Charge transfer with six strictly correlated electrons on 11 sites of a honeycomb lattice

A finite lattice model has six electrons, at most one per site. Along two unit vectors at 60°, the sites are A (1,0), B (1,1), C (2,1), D (2,2), E (3,2), F (0,3), G (1,3), H (3,3), J (1,4), K (2,4), L (0,6). The softened Coulomb pair energy 120/√(r² + 1) is rounded to w = 85, 60, 54, 42, 38, 33, 32, 29, 27, 26, 21 at squared distances r² = 1, 3, 4, 7, 9, 12, 13, 16, 19, 21, 31. For 0 ≤ x ≤ 0.85 the mean occupations are ρ = A 0.45, B 0.9 − x, C 0.5, D 0.6, E 0.9 − x, F 0.15 + x, G 0.65, H x, J 0.75, K 0.35, L 0.75. A plan is a mixture of configurations (lists of occupied sites) with these means, and V(x) is the least mean repulsion of any plan.

The pair energies are
   B  C  D  E  F  G  H  J  K  L
A 85 60 42 33 42 38 27 29 26 21
B    85 60 42 60 54 33 38 32 26
C       85 60 54 60 42 42 38 27
D          85 60 85 60 60 54 33
E             42 60 85 54 60 32
F                85 38 60 42 38
G                   54 85 60 42
H                      60 85 38
J                         85 60
K                            54

Lower bounds. For a potential u on the sites, let c be the least of repulsion minus summed u over the 462 configurations. Averaging over a plan gives V(x) ≥ c + Σ u_i ρ_i(x), a line of slope u_F + u_H − u_B − u_E. Each u below is optimal at the stated x, and a configuration that attains c is in brackets.
1. At x = 0, u = (36, 100, 112, 159, 103, 86, 150, 63, 119, 84, 0) has c = 850 − 667 = 183 (ABDEGJ) and Σuρ = 579.35 − 54x, so V ≥ 762.35 − 54x.
2. At x = 0.85, u = (0, 56, 89, 138, 81, 102, 166, 84, 139, 111, 9) has c = 776 − 580 = 196 (ACFGHJ) and Σuρ = 523.65 + 49x, so V ≥ 719.65 + 49x.
3. Lines 1 and 2 cross at x ≈ 0.41, where u = (6, 65, 95, 147, 90, 92, 156, 64, 118, 83, 0) has c = 779 − 541 = 238 (ACDFJK) and Σuρ = 510.65 + x, so V ≥ 748.65 + x.
4. Lines 1 and 3 cross at x ≈ 0.25, where u = (22, 86, 98, 145, 89, 92, 156, 63, 119, 84, 0) has c = 810 − 591 = 219 (ABDGHJ) and Σuρ = 537.25 − 20x, so V ≥ 756.25 − 20x.
5. Lines 2 and 3 cross at x ≈ 0.60, where u = (0, 56, 88, 137, 83, 98, 162, 63, 138, 91, 5) has c = 779 − 552 = 227 (ACDFJK) and Σuρ = 510.4 + 22x, so V ≥ 737.4 + 22x.
6. Lines 1 and 4 cross at x ≈ 0.18, where u = (22, 86, 98, 145, 89, 74, 138, 63, 119, 84, 0) has c = 810 − 573 = 237 (ABDGHJ) and Σuρ = 522.85 − 38x, so V ≥ 759.85 − 38x.
7. Lines 3 and 4 cross at x ≈ 0.36, where u = (6, 70, 95, 142, 86, 92, 156, 60, 119, 84, 0) has c = 779 − 538 = 241 (ACDFJK) and Σuρ = 509.65 − 4x, so V ≥ 750.65 − 4x.
8. Lines 3 and 5 cross at x ≈ 0.54, where u = (6, 62, 93, 142, 88, 93, 157, 68, 122, 86, 0) has c = 761 − 524 = 237 (ACDFHJ) and Σuρ = 507 + 11x, so V ≥ 744 + 11x.
9. Lines 2 and 5 cross at x ≈ 0.66, where u = (0, 56, 89, 136, 79, 99, 163, 80, 139, 110, 8) has c = 779 − 573 = 206 (ACDFJK) and Σuρ = 517.15 + 44x, so V ≥ 723.15 + 44x.
10. Lines 1 and 6 cross at x ≈ 0.16, where u = (24, 88, 100, 147, 91, 74, 138, 63, 119, 84, 0) has c = 700 − 469 = 231 (ABDEJL) and Σuρ = 529.55 − 42x, so V ≥ 760.55 − 42x.
11. Lines 3 and 8 cross at x ≈ 0.47, where u = (6, 65, 96, 148, 91, 96, 160, 65, 122, 83, 0) has c = 761 − 533 = 228 (ACDFHJ) and Σuρ = 518.85 + 5x, so V ≥ 746.85 + 5x.
12. Lines 5 and 9 cross at x ≈ 0.65, where u = (0, 56, 89, 138, 81, 99, 163, 62, 137, 90, 6) has c = 779 − 553 = 226 (ACDFJK) and Σuρ = 510.15 + 24x, so V ≥ 736.15 + 24x.
13. Lines 2 and 9 cross at x = 0.7, where u = (0, 56, 89, 138, 81, 102, 166, 83, 140, 111, 9) has c = 776 − 580 = 196 (ACFGHJ) and Σuρ = 524.4 + 48x, so V ≥ 720.4 + 48x.
14. Lines 9 and 13 cross at x ≈ 0.69, where u = (0, 56, 89, 136, 79, 100, 164, 81, 140, 111, 9) has c = 776 − 574 = 202 (ACFGHJ) and Σuρ = 519.8 + 46x, so V ≥ 721.8 + 46x.

Upper bounds. At both ends, and wherever the highest line changes, a plan attains it:
x = 0: 0.25 BCEGJL + 0.2 ABDEJL + 0.15 ABDEGJ + 0.15 BCEGKL + 0.1 ACDFJK + 0.1 BDEGKL + 0.05 BDEFJL costs 0.25·767 + 0.2·700 + 0.15·850 + 0.15·732 + 0.1·779 + 0.1·779 + 0.05·750 = 762.35.
Lines 1 and 10, x = 1.8/12 = 0.15: 0.2 BDEFJL + 0.15 ABDGHJ + 0.15 ACEGJL + 0.15 BCEGKL + 0.1 ACDFJK + 0.1 BCEGJL + 0.1 BDEGKL + 0.05 ABDEJL costs 0.2·750 + 0.15·810 + 0.15·703 + 0.15·732 + 0.1·779 + 0.1·767 + 0.1·779 + 0.05·700 = 754.25.
Lines 10 and 6, x = 0.7/4 = 0.175: 0.225 BDEFJL + 0.175 ACEGJL + 0.15 ABDGHJ + 0.15 BCEGKL + 0.1 ACDFJK + 0.1 BDEGKL + 0.075 BCEGJL + 0.025 ABDHJL costs 0.225·750 + 0.175·703 + 0.15·810 + 0.15·732 + 0.1·779 + 0.1·779 + 0.075·767 + 0.025·672 = 753.2.
Lines 6 and 4, x = 3.6/18 = 0.2: 0.2 ACEGJL + 0.2 BDEFJL + 0.15 ABDGHJ + 0.15 BCEGKL + 0.1 ACDFJK + 0.1 BDEGKL + 0.05 BCEGJL + 0.05 BDFHJL costs 0.2·703 + 0.2·750 + 0.15·810 + 0.15·732 + 0.1·779 + 0.1·779 + 0.05·767 + 0.05·724 = 752.25.
Lines 4 and 7, x = 5.6/16 = 0.35: 0.2 ACEGJL + 0.2 BDFHJL + 0.15 ACEFGK + 0.15 BDGHJL + 0.1 ACDFJK + 0.1 BDEGKL + 0.05 BCEGJL + 0.05 BDEFJL costs 0.2·703 + 0.2·724 + 0.15·760 + 0.15·788 + 0.1·779 + 0.1·779 + 0.05·767 + 0.05·750 = 749.25.
Lines 7 and 3, x = 2/5 = 0.4: 0.2 ACEGJL + 0.2 BDFHJL + 0.2 BDGHJL + 0.15 ACEFGK + 0.1 ACDFJK + 0.05 BDEFJL + 0.05 BDEGKL + 0.05 CEFGKL costs 0.2·703 + 0.2·724 + 0.2·788 + 0.15·760 + 0.1·779 + 0.05·750 + 0.05·779 + 0.05·754 = 749.05.
Lines 3 and 11, x = 1.8/4 = 0.45: 0.25 BDGHJL + 0.2 BDFHJL + 0.15 ACEFGK + 0.15 ACEGJL + 0.1 ACDFJK + 0.1 CEFGKL + 0.05 ADEFJL costs 0.25·788 + 0.2·724 + 0.15·760 + 0.15·703 + 0.1·779 + 0.1·754 + 0.05·691 = 749.1.
Lines 11 and 8, x = 2.85/6 = 0.475: 0.225 BDFHJL + 0.2 BDGHJL + 0.175 ACEGJL + 0.125 CEFGKL + 0.1 ACDFJK + 0.1 ACEFGK + 0.025 ADEFJK + 0.025 ADFGHJ + 0.025 ADFGHL costs 0.225·724 + 0.2·788 + 0.175·703 + 0.125·754 + 0.1·779 + 0.1·760 + 0.025·774 + 0.025·825 + 0.025·703 = 749.225.
Lines 8 and 5, x = 6.6/11 = 0.6: 0.25 CEFGKL + 0.2 BDGHJL + 0.15 ADFHJL + 0.1 ACDFJK + 0.1 ACFGHJ + 0.1 BDFHJL + 0.05 ACEGJL + 0.05 ADFGHJ costs 0.25·754 + 0.2·788 + 0.15·668 + 0.1·779 + 0.1·776 + 0.1·724 + 0.05·703 + 0.05·825 = 750.6.
Lines 5 and 12, x = 1.25/2 = 0.625: 0.25 CEFGKL + 0.225 BDGHJL + 0.2 ADFHJL + 0.125 ACFGHJ + 0.1 ACDFJK + 0.05 BDFHJL + 0.025 ADFGHJ + 0.025 CEFGJL costs 0.25·754 + 0.225·788 + 0.2·668 + 0.125·776 + 0.1·779 + 0.05·724 + 0.025·825 + 0.025·801 = 751.15.
Lines 12 and 9, x = 13/20 = 0.65: 0.25 CEFGKL + 0.2 ADFHJL + 0.2 BDGHJL + 0.15 ACFGHJ + 0.05 ACDFJK + 0.05 ADFGJK + 0.05 BDFHJL + 0.05 CDFHJL costs 0.25·754 + 0.2·668 + 0.2·788 + 0.15·776 + 0.05·779 + 0.05·853 + 0.05·724 + 0.05·757 = 751.75.
Lines 9 and 14, x = 1.35/2 = 0.675: 0.225 CEFGKL + 0.15 ACFGHJ + 0.15 ADFHJL + 0.15 BDGHJL + 0.1 CDFHJL + 0.075 ADFGJK + 0.075 BDFHJL + 0.025 ACGHJL + 0.025 ADFGKL + 0.025 ADFHJK costs 0.225·754 + 0.15·776 + 0.15·668 + 0.15·788 + 0.1·757 + 0.075·853 + 0.075·724 + 0.025·685 + 0.025·722 + 0.025·770 = 752.85.
Lines 14 and 13, x = 1.4/2 = 0.7: 0.2 CEFGKL + 0.15 ACFGHJ + 0.15 ADFHJL + 0.15 BDGHJL + 0.1 CDFHJL + 0.05 ADFGJK + 0.05 ADFGKL + 0.05 ADFHJK + 0.05 BDFHJL + 0.05 CFGHJL costs 0.2·754 + 0.15·776 + 0.15·668 + 0.15·788 + 0.1·757 + 0.05·853 + 0.05·722 + 0.05·770 + 0.05·724 + 0.05·785 = 754.
Lines 13 and 2, x = 0.75: 0.15 CEFGKL + 0.15 CFGHJL + 0.1 ACFGHJ + 0.1 ADFGKL + 0.1 ADFHJK + 0.1 ADFHJL + 0.1 BDGHJL + 0.1 CDFHJL + 0.05 ADFGHJ + 0.05 BDFHJL costs 0.15·754 + 0.15·785 + 0.1·776 + 0.1·722 + 0.1·770 + 0.1·668 + 0.1·788 + 0.1·757 + 0.05·825 + 0.05·724 = 756.4.
x = 0.85: 0.25 CFGHJL + 0.15 ADFGHJ + 0.1 ADFGKL + 0.1 ADFHJK + 0.1 ADFHJL + 0.1 CDFHJL + 0.1 CFGHKL + 0.05 BDFHJL + 0.05 CEFGKL costs 0.25·785 + 0.15·825 + 0.1·722 + 0.1·770 + 0.1·668 + 0.1·757 + 0.1·757 + 0.05·724 + 0.05·754 = 761.3.
Mixing neighbouring plans attains it in between, so V is exact throughout. Its greatest sag below its end-to-end chord is 12.81, and relative to that the largest gap was 71% with 2 lines, 18% with 3, 11% with 4, 5.5% with 5 to 7, 1.7% with 8, 0.59% with 9, 0.47% with 10, 0.39% with 11 or 12 and 0.20% with 13.

At a kink two potentials are optimal, so their difference stops a combination of counts n from fluctuating:
x | slope | in every optimal plan
0.15 | −54 → −42 | n(HJKL) = 2
0.175 | −42 → −38 | n(ABCDE) = 3
0.2 | −38 → −20 | n(FG) = 1
0.35 | −20 → −4 | 16n(AB) + 3n(CDEH) = 22
0.4 | −4 → 1 | 5n(D) + 4n(EH) − n(JK) − 5n(B) = 3, and also n(BC) = 1
0.45 | 1 → 5 | 4n(FGJ) + n(CDEH) = 10
0.475 | 5 → 11 | 2n(HK) + n(AJL) − n(D) = 3
0.6 | 11 → 22 | 21n(J) + 10n(FGKL) − n(AB) = 40
0.625 | 22 → 24 | 3n(E) + 2n(HJK) + n(AB) = 5, and also n(ABE) = 1
0.65 | 24 → 44 | 10n(K) + 9n(H) + n(JL) − n(DE) = 10, and also n(HK) = 1
0.675 | 44 → 46 | n(ABCDE) = 2
0.7 | 46 → 48 | n(DEFGH) = 3
0.75 | 48 → 49 | n(H) − n(J) = 0
For any bias b between 24 and 44, V(x) − bx is least at x = 0.65.